Two qubits with YY coupling, and one mode with transverse coupling

With Pauli matrices X, Y, Z and an untruncated oscillator a, in units of a's quantum,
H = 0.5Z₁ + Z₂ − 0.5Y₁Y₂ + a†a + 0.5(X₁ − X₂)(a + a†).
Bound the ground energy E from below, by sums of squares and by constraints on the ground state's moments.

Bounds are rounded outwards (lower ones down, upper ones up). Gaps and percentages come from the printed numbers.

H is real and commutes with Z₁Z₂(−1)^(a†a). A Ritz state with up to 10 quanta gives E ≤ −1.87374273, which is S ≈ 0.293 below the uncoupled level at −1.581. Dropping the square A†A with A = 0.5(X₁ − X₂) + a leaves −0.5 + 0.5Z₁ + Z₂ + 0.5(X₁X₂ − Y₁Y₂), so E ≥ −2.3028, a gap of 1.5 S.

Any other squares A†A may be dropped too, if what remains acts on the qubits alone. Letting A combine a, a† and qubit operators of the same symmetry gives −1.9095, closing 92% of that gap. Further terms in A, the best pair first, with the runners-up in brackets:
X₁X₂a and X₁X₂a†: −1.8775, 99% closed (in their place, the pair with Z₁Z₂a would reach about −1.8809 and that with Z₁a −1.8818).
Y₁Y₂a and Y₁Y₂a†: −1.87401, 99.9% closed (in their place, the pair with Z₁Z₂a would reach about −1.87401 and that with Z₁a −1.87411).

Pruned and rounded, such a certificate is H = R + Σ Qᵢⱼvᵢ†vⱼ, with Q positive semidefinite and given by its lower triangle:
v = (X₁, X₂, X₁Z₂, Z₁X₂, a, a†, X₁X₂a, X₁X₂a†),
Q = [0.421; −0.217, 0.261; 0.395, −0.231, 0.411; −0.252, 0.223, −0.278, 0.236; 0.253, −0.154, 0.179, −0.141, 0.331; −0.18, 0.133, −0.179, 0.141, −0.126, 0.094; −0.254, 0.263, −0.247, 0.195, −0.119, 0.119, 0.403; −0.225, 0.164, −0.247, 0.195, −0.119, 0.119, 0.126, 0.172].
Expanding reproduces H's terms with oscillators, here up to adjoints:
X₁a: 0.253 − 0.18 + 0.263 + 0.164 = 0.5
X₂a: −0.254 − 0.225 − 0.154 + 0.133 = −0.5
a†a: 0.331 + 0.094 + 0.403 + 0.172 = 1
iY₁a: 0.195 − 0.195 = 0
iY₂a: −0.247 + 0.247 = 0
X₁Z₂a: 0.179 − 0.179 = 0
Z₁X₂a: −0.141 + 0.141 = 0
a²: −0.126 + 0.126 = 0
X₁X₂a²: −0.119 + 0.119 = 0
X₁X₂a†a: −2·0.119 + 2·0.119 = 0
What remains is R = −1.595 + 0.054Z₁ + 0.21Z₂ + 0.196X₁X₂ + 0.056Y₁Y₂, whose lowest eigenvalue gives E ≥ −1.894. This short version closes 95% of the first gap.

Allowing every A that is linear in the oscillator is the same as minimizing ⟨H⟩ over moments of degree 2 with all ⟨A†A⟩ ≥ 0, and gives −1.87374356. An eigenstate also has ⟨[H, O]⟩ = 0.
A ground state has ⟨O†[H, O]⟩ ≥ 0 as well, since O cannot lower its energy. One case limits the fourth moment:
O = a²: ⟨X₁a†²a − X₂a†²a + 2a†²a²⟩ ≤ 0.

In the table O runs over the products whose commutator fits the degree, and ⟨Oᵢ†[H, Oⱼ]⟩ is a positive matrix.
constraints | moments | lower bound | gap/S | time
degree 2: squares | 27 | −1.87374356 | 2.8e-6 | 10 ms
and [H, O] | 27 | −1.87374322 | 1.7e-6 | 10 ms
and O†[H, O] | 27 | −1.87374321 | 1.6e-6 | 30 ms
degree 4: squares alone | 65 | −1.87374356 | 2.8e-6 | 20 ms
and O†[H, O] for O = a² | 65 | −1.87374319 | 1.6e-6 | 20 ms
and [H, O] | 65 | −1.87374295 | 7.5e-7 | 20 ms
and O†[H, O] | 65 | −1.87374275* | 6.8e-8 | 60 ms
*Proved, but the solver was too inaccurate to tell whether these constraints give more.
Squares of degree 4 alone gain nothing, as their quartic terms cannot cancel. The solver's residuals are bounded with the ground state's ‖aᵏψ‖ ≤ 1, which follows from taking those powers for O. Maximizing ⟨H⟩ under the last row's constraints gives E ≤ −1.8737427 with no trial state.

With ⟨H⟩ held below the Ritz bound, the sixth row encloses these moments of the equal mixture of ground states:
moment | first row's optimum (uncertified) | proved
⟨Z₁⟩ | −0.733 | [−0.7329, −0.7328]
⟨Z₂⟩ | −0.827 | [−0.8267, −0.8266]
⟨Y₁Y₂⟩ | 0.287 | [0.2872, 0.2873]
⟨X₁a⟩ | −0.432 | [−0.4323, −0.4322]
⟨X₂a⟩ | 0.348 | [0.3480, 0.3481]
⟨a²⟩ | 0.390 | [0.3901, 0.3902]
⟨a†a⟩ | 0.243 | [0.2432, 0.2433]